Freezing one spin at a time: a lower bound for a 12-site piece of the triangular lattice in the Hubbard model

The sites, with one orbital each, lie on a triangular grid:

   1   2   3   4
 5       6       7
   8   9  10  11
        12

The 16 nearest-neighbour bonds are 1–2–3–4, 8–9–10–11, 1–5, 2–6, 3–6, 4–7, 5–8, 6–9, 6–10, 7–11, 9–12 and 10–12. The Hamiltonian is H = −t Σ hᵢⱼ + U Σ nᵢ↑nᵢ↓, where hᵢⱼ = Σσ (c†ᵢσ cⱼσ + h.c.) hops along a bond. Here t = 1 and U = 1, so energies are in units of t.

We bound E₀, the lowest energy of this finite lattice model with six electrons, from below using only 12×12 matrices.

Bounds are rounded outwards (lower ones down, upper ones up), unless marked “about”. Gaps and percentages come from the printed numbers.

The one-electron levels are −3.096, −1.936, −1.618, −1.267, −0.618, 0, 0.618, 0.873, 1.246, 1.618, 2 and 2.180, so six free electrons close a shell below a gap of 0.351. Minimizing the one-body part and the interaction separately gives about −13.30. From above, the best determinant found gives −12.5140 and a Lanczos vector of spin 0 over 48,400 determinants gives E₀ ≤ −12.6151, a correlation energy of 0.1011.

Every multiplet has a state with three electrons of each spin. Write H = H↑ + H↓, where H↑ has the up spins' one-body terms and half of the interaction. The down electrons don't move in H↑ (a Falicov–Kimball model), so its minimum is found by freezing them on three sites, raising those by 0.5, and filling the lowest three levels. H↓ has the same minimum. There are 220 patterns, in 115 symmetry classes, and all were bounded in interval arithmetic in 0.01 s. These are the lowest eight and the highest two. A bond is cut if just one of its ends holds a frozen electron.

frozen on | equivalent patterns | bonds cut | moving electrons there | energy ≥
{1, 5, 8} | 2 | 2 | 0.20 | −6.4643
{5, 8, 12} | 2 | 4 | 0.29 | −6.4421
{5, 8, 11} | 2 | 4 | 0.32 | −6.4314
{1, 5, 12} | 2 | 4 | 0.31 | −6.4212
{8, 11, 12} | 1 | 6 | 0.39 | −6.4172
{1, 8, 12} | 2 | 6 | 0.37 | −6.4103
{5, 6, 8} | 2 | 6 | 0.37 | −6.4095
{4, 5, 8} | 2 | 4 | 0.36 | −6.4081
{2, 3, 9} | 2 | 8 | 0.79 | −6.2063
{2, 9, 10} | 2 | 9 | 0.84 | −6.1955

With {1, 5, 8} frozen, the filled levels are −3.073, −1.897 and −1.494, and the next is −0.942. No pattern cuts fewer than its two bonds. Before rounding, the filled levels add up to the table's first energy, so E₀ ≥ 2×(−6.4643) = −12.9286. That closes 54% of the distance from −13.30 to the upper bound and leaves 310% of the correlation energy.

Nothing yet makes the frozen and the moving electrons share one density, as the two spins do at Sᶻ = 0 in any multiplet. Adding Σ wᵢ(nᵢ↑ − nᵢ↓) to H↑ and subtracting it from H↓ leaves H unchanged, and keeps the halves mirror images. A moving electron now pays wᵢ and a frozen one −wᵢ. The table gives mean densities per spin and site for the pattern above, each rounded on its own, and tuned values of w, with w₁ = 0.

equivalent sites | frozen | moving | trial state | w
1, 4 | 1/2 | 0.20 | 0.23 | 0
2, 3 | 0 | 0.34 | 0.31 | 0.06
5, 7 | 1/2 | 0.22 | 0.22 | −0.02
6 | 0 | 0.29 | 0.25 | 0.03
8, 11 | 1/2 | 0.17 | 0.19 | −0.03
9, 10 | 0 | 0.33 | 0.32 | 0.07
12 | 0 | 0.20 | 0.21 | 0.01

lowest patterns now | bonds cut | filled levels' sum ≥ | Σw over the pattern | energy ≥
{2, 9, 12} | 7 | −6.1965 | 0.14 | −6.3365
{1, 5, 8} | 2 | −6.3864 | −0.05 | −6.3364
{2, 6, 9} | 7 | −6.1760 | 0.16 | −6.3360
{4, 7, 9} | 6 | −6.2846 | 0.05 | −6.3346
{2, 6, 12} | 7 | −6.2342 | 0.1 | −6.3342
{3, 6, 9} | 7 | −6.1736 | 0.16 | −6.3336

So E₀ ≥ 2×(−6.3365) = −12.6730, and the gap shrinks by 82%, to 57% of the correlation energy. For other U and electron numbers N the same steps give:

U | N | a lowest pattern at w = 0 | bonds cut | E₀ ≥ | with tuned w | E₀ ≤ (determinant)
−4 | 6 | {2, 7, 9} | 9 | −19.313 | −19.005 | −17.356
0.5 | 6 | {1, 5, 8} | 2 | −13.061 | −12.952 | −12.905
2 | 6 | {1, 5, 8} | 2 | −12.789 | −12.273 | −11.793
4 | 6 | {1, 5, 8} | 2 | −12.657 | −11.894 | −10.606
8 | 6 | {1, 5, 8} | 2 | −12.544 | −11.633 | −9.215
16 | 6 | {1, 5, 8} | 2 | −12.461 | −11.465 | −8.534
1 | 2 | {5} | 2 | −6.184 | −6.060 | −6.036
1 | 4 | {5, 7} | 4 | −10.038 | −9.657 | −9.573
1 | 8 | {1, 4, 8, 12} | 8 | −14.855 | −14.628 | −14.456
1 | 10 | {2, 6, 9, 10, 12} | 5 | −15.403 | −15.173 | −14.921
1 | 12 | {2, 3, 5, 7, 9, 10} | 14 | −14.727 | −14.228 | −13.990